The lowest [3,1]S° level of four electrons on a many-valley donor of charge 6, by projecting the repulsion

In an isotropic effective-mass model, four electrons with spin and valley labels are bound to a fixed charge Z = 6. In the continuum and in effective hartree, H = Σᵢ(pᵢ²/2 − 6/rᵢ) + Σᵢ<ⱼ 1/rᵢⱼ. The sector [3,1]S° has an orbital function of Young symmetry [3,1] (three electrons can share an orbital, but not four), L = 0 and odd parity, with multiplets at E₁ ≤ E₂ ≤ …. Enclose E₁.

Bounds and ranges are rounded outwards (lower ends down, upper ends up), with the blocks' levels rounded down. The shares kept and each step's gap come from the printed numbers.

Without repulsion the orbitals lie at −18/n², and [3,1]S° begins with 1s2p²3p at −29; 1s2p²4p at −28.125. So E₁ ≥ −29. As Z → ∞ the lowest level becomes 1s2p²3p. The hydrogenic Slater integrals of 1s2p²3p, in units of Z, are F⁰ = 59/243, G¹ = 112/2187 for 1s2p; F⁰ = 1783/16384, G¹ = 891/65536 for 1s3p; F⁰ = 93/512, F² = 45/512 for 2p²; F⁰ = 36697/390625, F² = 2022/78125, G⁰ = 96768/9765625, G² = 110592/9765625 for 2p3p.

For a projector P on pair functions, Cauchy–Schwarz gives 1/r₁₂ ≥ P(P r₁₂ P)⁻¹P (Bazley). With a single function this replaces ⟨1/r₁₂⟩ by 1/⟨r₁₂⟩. At Z = 6 the six pairs of 1s2p²3p [3,1]S° are:
pair | number | ⟨1/r₁₂⟩ | ⟨r₁₂⟩ | share kept
1s2p [1,1]P° | 1/2 | F⁰ − G¹/3 = 1.354 | 0.8969 | 82%
1s2p [2]P° | 3/2 | F⁰ + G¹/3 = 1.559 | 0.8514 | 75%
1s3p [2]P° | 1 | F⁰ + G¹/3 = 0.6801 | 2.097 | 70%
2p² [1,1]Pᵉ | 1 | F⁰ − F²/5 = 0.9844 | 1.203 | 84%
2p3p [1,1]Pᵉ | 1/2 | F⁰ − F²/5 + G⁰ − G²/5 = 0.5785 | 2.244 | 77%
2p3p [2]Pᵉ | 3/2 | F⁰ − F²/5 − G⁰ + G²/5 = 0.4867 | 2.298 | 89%
Summed over pairs, that keeps 4.50 of a repulsion of 5.70.

Let P cover all pairs from 1s, 2p–3p, so that an electron outside this set feels no repulsion. Lower all omitted orbitals of each l to the first of them, written for instance ≥3d (Fox). This comparison Hamiltonian splits into blocks. The inner block, with all four in the set, has two states, starting at −24.371. The others have infinitely degenerate levels. Here are the lowest few, one for each symmetry of the core, which is named by its largest component:
1s2p [1,1]P° + ≥3d, ≥3d: −21.352 − 18/9 − 18/9 ≥ −25.352
1s2p [2]P° + ≥3d, ≥3d: −21.283 − 18/9 − 18/9 ≥ −25.283
1s2p² [2,1]Pᵉ + ≥4p: −23.793 − 18/16 ≥ −24.918
1s2p3p [3]Pᵉ + ≥4p: −22.329 − 18/16 ≥ −23.454
The first undercuts −24.371, so E₁ ≥ −25.352.

Next we add hydrogenic shells or compact orbitals r^(l+j) exp(−4.8r), j = 0, 1, …, whose one-electron levels are also replaced by lower bounds. Compact (1,1) means one s and one p in all. At each step E₁ lies above the lesser of the two block columns, and below full CI in the same orbitals, all verified in interval arithmetic. Gaps are relative to 4.898, the best CI energy's rise above −29, and times leave out the integrals and the other moves.
step | added | states | inner block's lowest level | lowest other block | CI | gap | seconds | other moves tried, and their gaps
1 | 1s, 2p–3p | 2 | −24.371 | [1,1]P° + ≥3d, ≥3d at −25.352 | −23.517 | 37% | 0.06 | –
2 | 4p–5p, 3d | 96 | −24.424 | [2,1]Pᵉ + ≥6p at −24.255 | −24.021 | 8.2% | 0.07 | –
3 | compact (1,1) | 240 | −24.294 | [2,1]Pᵉ + ≥6p at −24.131 | −24.072 | 4.5% | 0.1 | 6p: 8.0%
4 | compact (2,2,1) | 852 | −24.171 | [2,1]Pᵉ + ≥6p at −24.026 | −24.094 | 1.6% | 0.2 | 6p: 4.4%
5 | compact (3,3,2,1) | 2866 | −24.144 | [2,1]Pᵉ + ≥6p at −24.004 | −24.099 | 0.92% | 0.7 | 6p: 1.5%; 4d: 1.4%
6 | compact (5,4,3,2) | 8076 | −24.132 | [2,1]Pᵉ + ≥6p at −23.994 | −24.101 | 0.63% | 1.1 | 6p: 0.92%; 4d: 0.86%
7 | compact (7,6,5,4,3) | 54188 | −24.120 | [2,1]Pᵉ + ≥6p at −23.985 | −24.102 | 0.37% | 8.3 | 6p: 0.63%; 4d: 0.61%
Step 2 moves the limiting block's ≥3d to ≥4d for two electrons, worth 18(1/9 − 1/16 + 1/9 − 1/16) = 1.75, and the bound, now set by the inner block, gains 0.928. Thus −24.120 ≤ E₁ ≤ −24.102, from step 7.

These diagnostics are uncertified, and use unrounded values. The last CI state's repulsion of 4.10 comes mainly from the pair symmetries below. The fourth column is the share that the projection misses in each step's own CI state. The last is how far the lowest inner level, whichever state that then is, falls if this symmetry's repulsion is dropped.
symmetry | pairs | repulsion | missed at steps 1–7 | fall
[2]P° | 2.49 | 2.15 | 20%, 11%, 4.4%, 2.0%, 1.4%, 1.0%, 0.67% | 2.40
[1,1]Pᵉ | 1.50 | 0.913 | 10%, 4.6%, 4.0%, 1.3%, 0.46%, 0.36%, 0.14% | 0.967
[1,1]P° | 0.50 | 0.560 | 8.2%, 8.6%, 2.6%, 0.78%, 0.43%, 0.27%, 0.13% | 0.656
[2]Pᵉ | 1.50 | 0.470 | 11%, 2.5%, 2.4%, 1.2%, 0.58%, 0.32%, 0.089% | 0.518
In all 0.017 is missed, 85% of it in [2]P° pairs, against a last gap of 0.018. Traces aside, the CI state (in brackets, the inner block's) has 1.000 (1.000) s, 2.996 (2.996) p and 0.004 (0.004) d electrons, and in unscreened orbitals it includes 51% (52%) 1s2p²3p, 34% (34%) 1s2p²4p, 7.8% (7.6%) 1s2p3p4p and 4.3% (4.2%) 1s2p3p².

Only a core of unnatural parity couples with a free electron to S°. The [3,1]S° continuum starts at the lowest [2,1]Pᵉ level of three electrons, which a separate calculation puts in [−23.470, −23.469]. So E₁ is bound by 0.632 to 0.651. With the inner block's next level in place of its lowest, the lower bound on E₂ first clears −24.102 at step 4, with −24.026, and reaches −23.985 at step 7, which proves E₂ − E₁ ≥ 0.117.

Beyond first order, Δ = E₁ + (29/36)Z² − 0.94998Z lies in [−0.820, −0.801]. Projection and CI at other charges give:
Z = 4 (1s, 2p–9p, 3d–4d, 4f + 25 compact): E₁ in [−9.8980, −9.8916], Δ in [−0.8091, −0.8026]
Z = 10 (1s, 2p–5p + 25 compact): E₁ in [−71.906, −71.857], Δ in [−0.851, −0.801]